Ground-state bootstrap of a loop of four Josephson junctions

Superconducting islands 1, 2 and 3 and the ground, 0, are joined by the junctions 1–0, 1–2, 2–3 (two pairs at a time, flux phase π/2) and 3–0. A junction of the default area, 1, has capacitance C and Josephson energy 6, in units of e²/2C. H = 4nᵀc⁻¹n + V, where c is the capacitance matrix in units of C, nⱼ = −i ∂/∂φⱼ counts Cooper pairs, with no cut-off, and
  V = −6 cos φ₁ − 6 cos φ₃ − 6 cos(φ₁ − φ₂) + 6 sin(2φ₂ − 2φ₃).
Bound the ground energy E₀ on both sides.

Bounds are rounded outwards (lower ones down, upper ones up). Gaps and growth factors come from the printed numbers.

Here c = [2, −1, 0; −1, 2, −1; 0, −1, 2], so the charging energy is 3n₁² + 4n₁n₂ + 2n₁n₃ + 4n₂² + 4n₂n₃ + 3n₃². For an angle θ, write i[H, θ] = 2κm with [θ, m] = i, and V′ = i[m, V]. The stationarity of m sin tθ is the recursion 2κt⟨m cos tθ m⟩ = ⟨V′ sin tθ⟩ − ½κt³⟨cos tθ⟩. For instance, at t = 1:
  θ = φ₁: κ = 3, m = (3n₁ + 2n₂ + n₃)/3, V′ = 6 sin φ₁ + 2 sin φ₃ + 2 sin(φ₁ − φ₂) + 4 cos(2φ₂ − 2φ₃)
    ⟨m cos θ m⟩ = (6 − 3⟨cos φ₁⟩ + 2⟨cos φ₂⟩ − 6⟨cos 2φ₁⟩ − 2⟨cos(φ₁ + φ₃)⟩ + 2⟨cos(φ₁ − φ₃)⟩ − 2⟨cos(2φ₁ − φ₂)⟩ + 4⟨sin(φ₁ + 2φ₂ − 2φ₃)⟩ + 4⟨sin(φ₁ − 2φ₂ + 2φ₃)⟩)/12
  θ = φ₁ − φ₂: κ = 3, m = (n₁ − 2n₂ − n₃)/3, V′ = 2 sin φ₁ − 2 sin φ₃ + 6 sin(φ₁ − φ₂) − 4 cos(2φ₂ − 2φ₃)
    ⟨m cos θ m⟩ = (6 + 2⟨cos φ₂⟩ − 3⟨cos(φ₁ − φ₂)⟩ − 2⟨cos(2φ₁ − φ₂)⟩ + 2⟨cos(φ₁ − φ₂ + φ₃)⟩ − 2⟨cos(φ₁ − φ₂ − φ₃)⟩ − 6⟨cos(2φ₁ − 2φ₂)⟩ − 4⟨sin(φ₁ + φ₂ − 2φ₃)⟩ − 4⟨sin(φ₁ − 3φ₂ + 2φ₃)⟩)/12

For a real periodic F, H is the local energy ε = (H exp F)/exp F plus a positive form in the operators ∂ⱼ − ∂ⱼF. Take
  F = 0.8 cos φ₁ + 0.8 cos φ₃ + 0.8 cos(φ₁ − φ₂) − 0.3 sin(2φ₂ − 2φ₃)
  ∂₁F = −0.8 sin φ₁ − 0.8 sin(φ₁ − φ₂)
  ∂₂F = 0.8 sin(φ₁ − φ₂) − 0.6 cos(2φ₂ − 2φ₃)
  ∂₃F = −0.8 sin φ₃ + 0.6 cos(2φ₂ − 2φ₃)
  ε = −3.42 − 3.6 cos φ₁ − 0.64 cos φ₂ − 3.6 cos φ₃ + 0.96 cos 2φ₁ + 0.64 cos(φ₁ + φ₃) − 0.64 cos(φ₁ − φ₃) − 3.6 cos(φ₁ − φ₂) + 0.96 cos 2φ₃ + 0.64 cos(2φ₁ − φ₂) − 0.64 cos(φ₁ − φ₂ + φ₃) + 0.64 cos(φ₁ − φ₂ − φ₃) + 0.48 sin(2φ₂ − φ₃) + 0.96 cos(2φ₁ − 2φ₂) + 0.48 sin(φ₁ + φ₂ − 2φ₃) + 2.4 sin(2φ₂ − 2φ₃) − 0.48 sin(φ₁ + 2φ₂ − 2φ₃) − 0.48 sin(φ₁ − 2φ₂ + 2φ₃) − 0.48 sin(2φ₂ − 3φ₃) + 0.48 sin(φ₁ − 3φ₂ + 2φ₃) − 0.54 cos(4φ₂ − 4φ₃)
A sum of squares proves ε ≥ −13.8, so E₀ ≥ −13.8.

At level L, an operator O combines products of up to L of V's exponentials, and of up to L − 1 with one nⱼ. Every state has ⟨O†O⟩ ≥ 0, and the ground state is stationary and has ⟨O†[H, O]⟩ ≥ 0 too. The least and greatest ⟨H⟩ that they allow bound E₀, by exactly checked semidefinite duals. The gap is from the lower bound to the best trial energy, relative to the energy gained from V, −E₀ ≈ 11.6.

L | operators | lower, from ⟨O†O⟩ alone | lower | upper | gap | seconds
1 | 12 | −13.75 | −13.26 | none | 0.14 | 0.1
2 | 68 | −11.76 | −11.701 | −2.97 | 0.0045 | 96

Trial states give E₀ ≤ −8.71 (a product state) and E₀ ≤ −11.649 (all |nⱼ| ≤ 9). With constraints left out at level 2:

restriction | lower | distance from the best trial energy grows by
only multiples of one term's angle | −11.85 | ×3.9
no product of two exponentials | −12.29 | ×12
no new operator uses φ₁ − φ₂ | −12.03 | ×7.3

The constraints bound other means too. The last two columns are uncertified.

mean of | certified at level 2, with ⟨H⟩ ≤ the trial energy | an optimum of ⟨O†O⟩ ≥ 0 at level 1 | product state
cos φ₁ | [0.747, 0.770] | 0.79 | 0.80
cos(φ₁ − φ₂) | [0.747, 0.770] | 0.79 | 0.58

Second-order perturbation theory gives −19.50, which is provably too low. The harmonic approximation min V + ½Σω, with min V ≈ −23.433 and ω ≈ 6.83, 6.83, 12.43, gives −10.388, which is provably too high.